Choosing moments to bound the energy of a seven-site cluster with eight bonds in the attractive Hubbard model

The seven sites have one orbital each, and the eight bonds are 1–2–3–4–5–6, 1–6, 1–7 and 4–7. The Hamiltonian is H = −t Σ hᵢⱼ + U Σ nᵢ↑nᵢ↓, where hᵢⱼ = Σσ (c†ᵢσ cⱼσ + h.c.) hops along a bond. Here t = 1 and U = −6, so energies are in units of t.

E₀ is the lowest energy of this finite lattice model with six electrons. Which of 11 families of constraints raise a lower bound on it most cheaply?

Bounds are rounded outwards (lower ones down, upper ones up). Unless stated otherwise, gaps and percentages come from the printed numbers.

The one-electron levels are −2.343, −1 (twice), −0.471, 1, 1.814 and 2, so six free electrons close a shell below a gap of 0.529, at a total of −8.69. With the interaction, the best determinant found gives E₀ ≤ −20.2713, and a Lanczos vector of spin 0 over 1225 determinants gives E₀ ≤ −21.1134. Their difference, 0.8421, serves as the correlation energy.

A ground state makes the matrix ⟨A†B⟩ positive semidefinite for A, B in any list of operators, and has ⟨A†(Σnᵢ − 6)⟩ = 0, so the least ⟨H⟩ under these conditions is a lower bound. The first list has 1, cᵢσ, nᵢ, nᵢ↑nᵢ↓, cᵢ↑cᵢ↓, the spins Sᵢ and their adjoints. Averaging over spin rotations and the four permutations of the sites that preserve H leaves 58 unknown moments, and the bound is −26.6859, which up to rounding is the free value plus U for three pairs. No state has the optimal moments found. They make site 1 empty, single and double with probabilities p₀ = 0.465, p₁ = 0.000 and p₂ = 0.535, for which Cauchy–Schwarz limits √(⟨h₁₂⟩² + ⟨h₁₆⟩² + ⟨h₁₇⟩²) to √(8p₁)(√p₀ + √p₂) = 0.00, yet they have √(1.269² + 1.269² + 0.690²) = 1.92.

At site 1 the equations of motion are
  [c₁↑, H] = −c₂↑ − c₆↑ − c₇↑ − 6n₁↓c₁↑,
  [n₁↓c₁↑, H] = −6n₁↓c₁↑ − (n₁↓c₂↑ − S⁻₁c₂↓ + c†₂↓c₁↑c₁↓) − (n₁↓c₆↑ − S⁻₁c₆↓ + c†₆↓c₁↑c₁↓) − (n₁↓c₇↑ − S⁻₁c₇↓ + c†₇↓c₁↑c₁↓).
They suggest some of these 11 candidates, each taken together with adjoints, spin-rotated images and i ↔ j:
- Hubbard operators: nᵢ↓cᵢ↑ on the 7 sites
- spin-flip hops: c†ᵢ↑cⱼ↓ on the 8 bonds
- singlet pairs: cᵢ↑cⱼ↓ − cᵢ↓cⱼ↑ on the 8 bonds
- spin-dressed electrons: Sᶻᵢcⱼ↑ + S⁻ᵢcⱼ↓ on the 8 bonds
- charge-dressed electrons: nᵢcⱼ↑ on the 8 bonds
- pair-dressed holes: c†ⱼ↓cᵢ↑cᵢ↓ on the 8 bonds
- electron triples: cᵢ↑cᵢ↓cⱼ↑ on the 8 bonds
- spin-dressed Hubbard operators: Sᶻᵢ(nⱼ↓ − ½)cⱼ↑ + S⁻ᵢ(nⱼ↑ − ½)cⱼ↓ on the 8 bonds
- distant charge dressings: nᵢcₖ↑ on the 11 pairs i, k two bonds apart
- distant pair dressings: c†ₖ↓cᵢ↑cᵢ↓ on the 11 pairs i, k two bonds apart
- three-site operators: the spin-½ parts of c†cc, one factor per site, on the 11 connected triples

Each round tries every candidate left. The table gives the share of the remaining gap that it closes, and in brackets the moments that it adds. Of those that close at least 2% and a third of the round's largest share, the best per added moment is kept. A row ends when its family is kept. We stop after six rounds. Figures for sets whose bounds aren't printed use unrounded values.

candidate | round 1 | round 2 | round 3 | round 4 | round 5 | round 6
Hubbard operators | 86% (20)
spin-flip hops | 60% (36) | 0% (31) | 0% (31) | 0% (27) | 0% (27) | 0% (27)
singlet pairs | 0% (26) | 0% (21) | 0% (21) | 0.4% (15) | <0.1% (10) | 0% (10)
spin-dressed electrons | 51% (61) | 14% (74) | 16% (110) | 10% (144) | 11% (180) | 14% (216)
charge-dressed electrons | 0% (61) | 32% (74)
pair-dressed holes | 0% (56) | 14% (72) | 57% (110)
electron triples | 0% (50) | 0% (44) | 0% (36) | 6% (20) | 0.1% (4) | 0.1% (4)
spin-dressed Hubbard operators | 18% (73) | 9% (74) | 4% (126) | 1% (166) | 2% (220) | 3% (268)
distant charge dressings | 0% (94) | 11% (106) | 28% (106) | 25% (149) | 17% (119)
distant pair dressings | 0% (88) | 7% (110) | 19% (172) | 35% (191)
three-site operators | 1% (411) | 13% (487) | 20% (622) | 30% (671) | 26% (733) | 33% (778)

round | added | moments | largest block | seconds for the kept set | E₀ ≥ | gap/correlation energy
1 | Hubbard operators | 78 | 6 | 0.06 | −21.8785 | 91%
2 | charge-dressed electrons | 152 | 11 | 0.08 | −21.6330 | 62%
3 | pair-dressed holes | 262 | 16 | 0.1 | −21.3392 | 27%
4 | distant pair dressings | 453 | 22 | 0.2 | −21.2608 | 18%
5 | distant charge dressings | 572 | 26 | 0.5 | −21.2361 | 15%
6 | spin-dressed electrons | 788 | 31 | 0.8 | −21.2190 | 13%

The pair-dressed holes work together with the charge-dressed electrons: they raise the bound by 0.110 in round 2, but by 0.2938 in round 3. Once the Hubbard operators are in, the gain from spin-flip hops falls from 3.361 to under 0.001. Leaving one family out of the final set multiplies its gap by 8.6 (Hubbard operators), 2.2 (charge-dressed electrons), 2.2 (pair-dressed holes), 1.39 (distant pair dressings), 1.24 (distant charge dressings) and 1.16 (spin-dressed electrons).

Here are some uncertified moments of the optima found, beside the symmetry-averaged trial state's. Spin correlations are left out where the energy needn't fix them yet.

moment | round 1 | round 2 | round 6 | trial state
⟨n₁⟩ | 1.018 | 0.997 | 1.014 | 1.006
⟨n₂⟩ | 0.799 | 0.858 | 0.860 | 0.861
⟨n₇⟩ | 0.769 | 0.572 | 0.531 | 0.545
⟨n₁↑n₁↓⟩ | 0.431 | 0.425 | 0.435 | 0.432
⟨n₂↑n₂↓⟩ | 0.344 | 0.374 | 0.373 | 0.374
⟨n₇↑n₇↓⟩ | 0.338 | 0.240 | 0.221 | 0.228
⟨h₁₂⟩ | 0.810 | 0.786 | 0.730 | 0.697
⟨h₁₇⟩ | 0.763 | 0.676 | 0.612 | 0.606
⟨h₂₃⟩ | 0.825 | 0.812 | 0.786 | 0.786
⟨S₁·S₂⟩ | – | – | −0.035 | −0.035
⟨S₁·S₇⟩ | – | – | −0.029 | −0.030
⟨S₂·S₃⟩ | – | – | −0.040 | −0.041

The mean occupations per one-electron orbital, each rounded on its own, are:

level | round 1 | round 2 | round 6 | trial state
−2.343 | 1.780 | 1.804 | 1.682 | 1.668
−1.000 | 1.342 | 1.348 | 1.374 | 1.340
−0.471 | 0.936 | 0.728 | 0.717 | 0.753
1.000 | 0.290 | 0.357 | 0.350 | 0.384
1.814 | 0.184 | 0.207 | 0.245 | 0.258
2.000 | 0.127 | 0.209 | 0.258 | 0.259

With the multipliers checked in interval arithmetic, the families kept give −21.2190 ≤ E₀ ≤ −21.1134. For other values of U, here is the bracket with the first list and Hubbard operators, and the share of it that one more family closes.

U | −8 | −2 | 1 | 2 | 4 | 8 | 16
E₀ ≤ | −26.452 | −11.950 | −7.419 | −6.401 | −5.122 | −3.953 | −3.160
E₀ ≥ | −27.163 | −12.357 | −7.665 | −7.092 | −6.313 | −5.447 | −4.762
spin-flip hops | 0% | 0% | 0% | 0% | 0% | 0% | 0%
singlet pairs | 0% | 0% | 0% | 0% | 0% | 0% | 0%
spin-dressed electrons | 12% | 26% | 68% | 60% | 53% | 53% | 54%
charge-dressed electrons | 31% | 38% | 21% | 15% | 14% | 18% | 30%
pair-dressed holes | 16% | 11% | 4% | 1% | 1% | 2% | 2%
electron triples | 0% | 0% | 0% | 0% | 0% | 0% | 1%
spin-dressed Hubbard operators | 8% | 9% | 6% | 6% | 7% | 14% | 26%
distant charge dressings | 8% | 22% | 20% | 10% | 6% | 5% | 7%
distant pair dressings | 6% | 14% | 17% | 7% | 3% | 3% | 2%
three-site operators | 11% | 15% | 13% | 7% | 6% | 6% | 4%